Lower bounds from smaller clusters, for a negative biexciton with hole mass 1 and electron mass 3 in a plane

Five point charges move in a continuous plane, with H = Σ pᵢ²/2mᵢ + Σᵢ<ⱼ qᵢqⱼ/rᵢⱼ and ħ = 1. Particles 1 to 5 have charges −1, −1, −1, +1, +1 and masses 3, 3, 3, 1, 1. E is the bottom of the spectrum, at zero total momentum. No exclusion principle is imposed, as if identical particles were bosons or all had different internal states. Labels such as 14 name groups of particles. Bound E by splitting H.

Bounds are rounded outwards (lower ones down, upper ones up). Gaps, and percentages of them, come from the printed numbers.

If H is split into pieces, E is at least the sum of their ground energies. An attraction −g/r with kinetic energy νk²/2, where the momentum k is conjugate to the separation, has the ground energy −2g²/ν. An isolated pair has ν = 1/mᵢ + 1/mⱼ:
attracting pairs | g | ν | energy alone
14, 15, 24, 25, 34, 35 | 1 | 4/3 | −1.5

Drop the repulsions (12, 13, 23, 45) and divide each particle's kinetic energy equally among its attractions. Rounded down, the pairs get ν₁₄ = ν₁₅ = ν₂₄ = ν₂₅ = ν₃₄ = ν₃₅ = 0.5, so E ≥ −2[6 × 1/0.5] = −24.000. Tuning the shares was found to gain under 1%.

At zero total momentum p₁ can be eliminated, and any combination Σcₙpₙ with cⱼ − cᵢ = 1 (and c₁ = 0) is conjugate to the separation of i and j. A semidefinite program picks
k₁₄ = 0.464p₂ + 0.464p₃ + p₄ + 0.344p₅, ν₁₄ = 0.774
k₁₅ = 0.464p₂ + 0.464p₃ + 0.344p₄ + p₅, ν₁₅ = 0.774
k₂₄ = −0.464p₂ + 0.536p₄ − 0.12p₅, ν₂₄ = 0.774
k₂₅ = −0.464p₂ − 0.12p₄ + 0.536p₅, ν₂₅ = 0.774
k₃₄ = −0.464p₃ + 0.536p₄ − 0.12p₅, ν₃₄ = 0.774
k₃₅ = −0.464p₃ − 0.12p₄ + 0.536p₅, ν₃₅ = 0.774
To three decimals, Σνk² is 0.667p₂² + 0.667p₃² + 1.333p₄² + 1.333p₅² + 0.667p₂·p₃ + 0.667p₂·p₄ + 0.667p₂·p₅ + 0.667p₃·p₄ + 0.667p₃·p₅ + 0.667p₄·p₅, and twice the kinetic energy is 0.667p₂² + 0.667p₃² + 1.333p₄² + 1.333p₅² + 0.667p₂·p₃ + 0.667p₂·p₄ + 0.667p₂·p₅ + 0.667p₃·p₄ + 0.667p₃·p₅ + 0.667p₄·p₅. Unrounded, the latter minus the former is positive semidefinite. So E ≥ −2[6 × 1/0.774] ≥ −15.504.

A triple can also keep part of a repulsion. Each takes a positive part of the kinetic form, which fixes its three ν (rounded here, with their shares of the isolated values; the rest of each is spent in triples that lack that pair). Its energy is at least inf (hφ)/φ for its Hamiltonian h and any φ > 0 (Barta). Here log φ is a polynomial of 255 terms in compactified distances, and Bernstein expansions verify the infimum. With optimized shares:
145 (and likewise 245, 345): potential −0.24/r₁₄ − 0.24/r₁₅ + (1/3)/r₄₅, with ν₁₄ = 0.2507 (19%), ν₁₅ = 0.2507 (19%), ν₄₅ = 0.0286 (1.4%). Its pair 14 alone would have −0.4595, and the triple is above −0.4653.
124 (and likewise 125, 134, 135, 234, 235): potential −0.38/r₁₄ − 0.38/r₂₄ + 0.5/r₁₂, with ν₁₄ = 0.4186 (31%), ν₂₄ = 0.4186 (31%), ν₁₂ = 0.0351 (5.3%). Its pair 14 alone would have −0.6899, and the triple is above −0.7325.
So E ≥ −3 × 0.4653 − 6 × 0.7325 ≥ −5.791.

From above, 300 correlated Gaussians give E ≤ −3.816, in ball arithmetic. Relative to that energy:
pieces | E ≥ | gap | seconds
pairs, equal shares | −24.000 | 529% | –
pairs, mixed momenta | −15.504 | 306% | 0.02
triples | −5.791 | 52% | 86
Thus −5.791 ≤ E ≤ −3.816, from the row for triples. Triples close 83% of the gap that pairs leave.

The rest is uncertified. The triples' own trial energies add up to −5.738, so up to about 2.7% of their gap comes from bounding them, and the rest from the splitting. With the repulsions dropped, the best triples would give about −14.7. In the Gaussian state the repulsion is 3.48 (12, 13, 23) and 1.38 (45), or 42% of the pairs' gap of 11.688. Each triple's mean in that state exceeds its bound. The last column is the loss, relative to |E|, of the best splitting without that triple and its copies.
triple | mean | excess, over all copies | loss without it
145 (×3) | −0.2465 | 0.6564 | 30%
124 (×6) | −0.5128 | 1.3182 | 161%

The relaxations' optimal ⟨1/r⟩, beside the Gaussian state's:
pairs | coupling | pairs' optimum | triples' optimum | Gaussians
12, 13, 23 | +1 | dropped | 1.0 | 1.16
14, 15, 24, 25, 34, 35 | −1 | 5.17 | 2.6 | 2.08
45 | +1 | dropped | 0.93 | 1.38